Choosing moments to bound the energy of a seven-site cluster with 10 bonds in the Hubbard model

The seven sites have one orbital each, and the 10 bonds are 1–2–…–7, 1–6, 2–6, 3–5 and 3–7. The Hamiltonian is H = −Σ tᵢⱼhᵢⱼ + U Σ nᵢ↑nᵢ↓, where hᵢⱼ = Σσ (c†ᵢσ cⱼσ + h.c.) hops along a bond. The hopping tᵢⱼ is −0.3 on 2–6 and 3–5, and −1 on the other bonds, with U = 4.

E₀ is the lowest energy of this finite lattice model with nine electrons. Which of 11 families of constraints raise a lower bound on it most cheaply?

Bounds are rounded outwards (lower ones down, upper ones up), and in the table of candidates, shares between 1.5% and 2% are rounded down. Unless stated otherwise, gaps and percentages come from the printed numbers.

The one-electron levels are −1.9605, −1.8069, −0.9812, 0.4108, 0.7000, 1.1069 and 2.5308, so nine free electrons leave an open shell, with one in the orbital at 0.7000, at a total of −7.98. With the interaction, the best determinant found gives E₀ ≤ 2.955, and a Lanczos vector of spin 1/2 over 735 determinants gives E₀ ≤ 2.319. Their difference, 0.636, serves as the correlation energy.

A ground state chosen with total Sᶻ = ½ makes the matrix ⟨A†B⟩ positive semidefinite for A, B in any list of operators, and has ⟨A†(Σnᵢ − 9)⟩ = ⟨A†(Sᶻ − ½)⟩ = 0, so the least ⟨H⟩ under these conditions is a lower bound. The first list has 1, cᵢσ, nᵢ, nᵢ↑nᵢ↓, cᵢ↑cᵢ↓, the spins Sᵢ and their adjoints. Averaging over the symmetry (1↔4, 2↔5, 3↔6) leaves 159 unknown moments, and the bound is 0.024. No state has the optimal moments found. They make site 3 empty, single and double with probabilities p₀ = 0.000, p₁ = 0.849 and p₂ = 0.151, for which Cauchy–Schwarz limits √(⟨h₂₃⟩² + ⟨h₃₄⟩² + ⟨h₃₅⟩² + ⟨h₃₇⟩²) to √(8p₁)(√p₀ + √p₂) = 1.01, yet they have √(0.769² + 1.266² + 0.529² + 0.647²) = 1.70.

At site 2 the equations of motion are
  [c₂↑, H] = c₁↑ + c₃↑ + 0.3c₆↑ + 4n₂↓c₂↑,
  [n₂↓c₂↑, H] = 4n₂↓c₂↑ + (n₂↓c₁↑ − S⁻₂c₁↓ + c†₁↓c₂↑c₂↓) + (n₂↓c₃↑ − S⁻₂c₃↓ + c†₃↓c₂↑c₂↓) + 0.3(n₂↓c₆↑ − S⁻₂c₆↓ + c†₆↓c₂↑c₂↓).
They suggest some of these 11 candidates, each taken together with adjoints, spin-rotated images and i ↔ j:
- Hubbard operators: nᵢ↓cᵢ↑ on the 7 sites
- bond hops: c†ᵢσ cⱼσ′ on the 10 bonds
- bond pairs: cᵢσ cⱼσ′ on the 10 bonds
- spin-dressed electrons: Sᶻᵢcⱼ↑ + S⁻ᵢcⱼ↓ on the 10 bonds
- charge-dressed electrons: nᵢcⱼ↑ on the 10 bonds
- pair-dressed holes: c†ⱼ↓cᵢ↑cᵢ↓ on the 10 bonds
- spin twists: Sᵢ×Sⱼ on the 10 bonds
- assisted hops: Σσ (nᵢ,−σ − ½)c†ᵢσ cⱼσ on the 10 bonds
- distant spin dressings: Sᶻᵢcₖ↑ + S⁻ᵢcₖ↓ on the 10 pairs i, k two bonds apart
- two-site density matrices: ρ ⪰ 0 on the 10 bonds
- three-site density matrices: ρ ⪰ 0 on the 17 connected triples

Each round tries every candidate left. The table gives the share of the remaining gap that it closes, and in brackets the moments that it adds. Of those that close at least 2% and a third of the round's largest share, the best per added moment is kept. A row ends when its family is kept. We stop after six rounds. Figures for sets whose bounds aren't printed use unrounded values.

candidate | round 1 | round 2 | round 3 | round 4 | round 5 | round 6
Hubbard operators | 53% (66) | 44% (36)
bond hops | 45% (434) | 25% (414) | 7% (414) | 3% (331) | 1% (270) | 1.7% (218)
bond pairs | 18% (215) | 8% (195) | 0% (195) | 0% (163) | 0% (163) | 0% (141)
spin-dressed electrons | 0% (325) | 15% (295) | 49% (389)
charge-dressed electrons | 12% (290) | 10% (260) | 18% (348) | 13% (557) | 12% (715)
pair-dressed holes | 34% (269) | 18% (249) | 9% (349) | 16% (573) | 10% (744) | 14% (915)
spin twists | 0% (83) | 0.4% (83) | 0.1% (83) | 0.1% (72) | 0% (52) | 0% (52)
assisted hops | 34% (391) | 13% (361) | 11% (355) | 1% (343) | 0.2% (303) | 0.2% (239)
distant spin dressings | 0% (322) | 0.1% (322) | 27% (381) | 31% (658)
two-site density matrices | 31% (30)
three-site density matrices | 57% (1478) | 38% (1448) | 40% (1416) | 22% (1187) | 13% (1082) | 13% (893)

round | added | moments | largest block | seconds for the kept set | E₀ ≥ | gap/correlation energy
1 | two-site density matrices | 189 | 11 | 0.1 | 0.735 | 249%
2 | Hubbard operators | 225 | 11 | 0.1 | 1.429 | 140%
3 | spin-dressed electrons | 614 | 18 | 0.3 | 1.869 | 71%
4 | distant spin dressings | 1272 | 28 | 2.6 | 2.008 | 49%
5 | charge-dressed electrons | 1987 | 38 | 7.8 | 2.044 | 43%
6 | pair-dressed holes | 2902 | 48 | 15 | 2.083 | 37%

The distant spin dressings work together with the Hubbard operators: they raise the bound by 0.001 in round 2, but by 0.237 in round 3. Once the Hubbard operators are in, the gain from bond hops falls from 0.399 to 0.064. Leaving one family out of the final set multiplies its gap by 1.00 (two-site density matrices), 2.6 (Hubbard operators), 1.83 (spin-dressed electrons), 1.37 (distant spin dressings), 1.19 (charge-dressed electrons) and 1.17 (pair-dressed holes).

Here are some uncertified moments of the optima found, beside the symmetry-averaged trial state's. Spin correlations are left out where the energy needn't fix them yet.

moment | round 1 | round 2 | round 6 | trial state
⟨n₁⟩ | 1.272 | 1.303 | 1.276 | 1.221
⟨n₂⟩ | 1.261 | 1.294 | 1.285 | 1.288
⟨n₃⟩ | 1.192 | 1.278 | 1.271 | 1.229
⟨n₇⟩ | 1.549 | 1.249 | 1.334 | 1.526
⟨n₁↑n₁↓⟩ | 0.295 | 0.324 | 0.312 | 0.272
⟨n₂↑n₂↓⟩ | 0.275 | 0.317 | 0.314 | 0.324
⟨n₃↑n₃↓⟩ | 0.213 | 0.308 | 0.320 | 0.293
⟨n₇↑n₇↓⟩ | 0.550 | 0.271 | 0.356 | 0.543
⟨h₁₂⟩ | −0.960 | −0.982 | −0.945 | −0.942
⟨h₁₆⟩ | −1.007 | −0.909 | −0.905 | −0.968
⟨h₂₃⟩ | −0.942 | −0.806 | −0.724 | −0.678
⟨h₂₆⟩ | −0.335 | −0.343 | −0.361 | −0.405
⟨h₃₇⟩ | −0.852 | −0.820 | −0.767 | −0.775
⟨S₁·S₂⟩ | – | – | −0.156 | −0.161
⟨S₁·S₆⟩ | – | – | −0.137 | −0.191
⟨S₂·S₃⟩ | – | – | −0.081 | −0.023
⟨S₂·S₆⟩ | – | – | −0.026 | 0.003

The mean occupations per one-electron orbital, each rounded on its own, are:

level | round 1 | round 2 | round 6 | trial state
−1.9605 | 1.998 | 1.995 | 1.959 | 1.946
−1.8069 | 1.988 | 1.990 | 1.935 | 1.920
−0.9812 | 1.991 | 1.964 | 1.920 | 1.869
0.4108 | 1.928 | 1.255 | 1.417 | 1.831
0.7000 | 0.817 | 1.053 | 1.072 | 1.016
1.1069 | 0.230 | 0.660 | 0.544 | 0.263
2.5308 | 0.048 | 0.083 | 0.153 | 0.156

With the multipliers checked in interval arithmetic, the families kept give 2.083 ≤ E₀ ≤ 2.319. For other values of U, here is the bracket with the first list and Hubbard operators, and the share of it that one more family closes.

U | −8 | −2 | 1 | 2 | 8 | 16
E₀ ≤ | −35.837 | −14.147 | −5.169 | −2.537 | 11.022 | 27.508
E₀ ≥ | −37.287 | −14.664 | −5.374 | −3.086 | 9.550 | 25.788
bond hops | 9% | 19% | 19% | 15% | 13% | 14%
bond pairs | 0% | 0% | 0% | 0% | 0% | 0%
spin-dressed electrons | 19% | 27% | 66% | 63% | 61% | 63%
charge-dressed electrons | 41% | 44% | 34% | 28% | 36% | 44%
pair-dressed holes | 28% | 30% | 21% | 12% | 5% | 3%
spin twists | 0% | 0% | 0% | 0% | 0% | 0%
assisted hops | 14% | 0% | 5% | 14% | 33% | 48%
distant spin dressings | 9% | 22% | 47% | 40% | 21% | 15%
two-site density matrices | 27% | 11% | 9% | 14% | 27% | 38%
three-site density matrices | 60% | 47% | 46% | 48% | 59% | 66%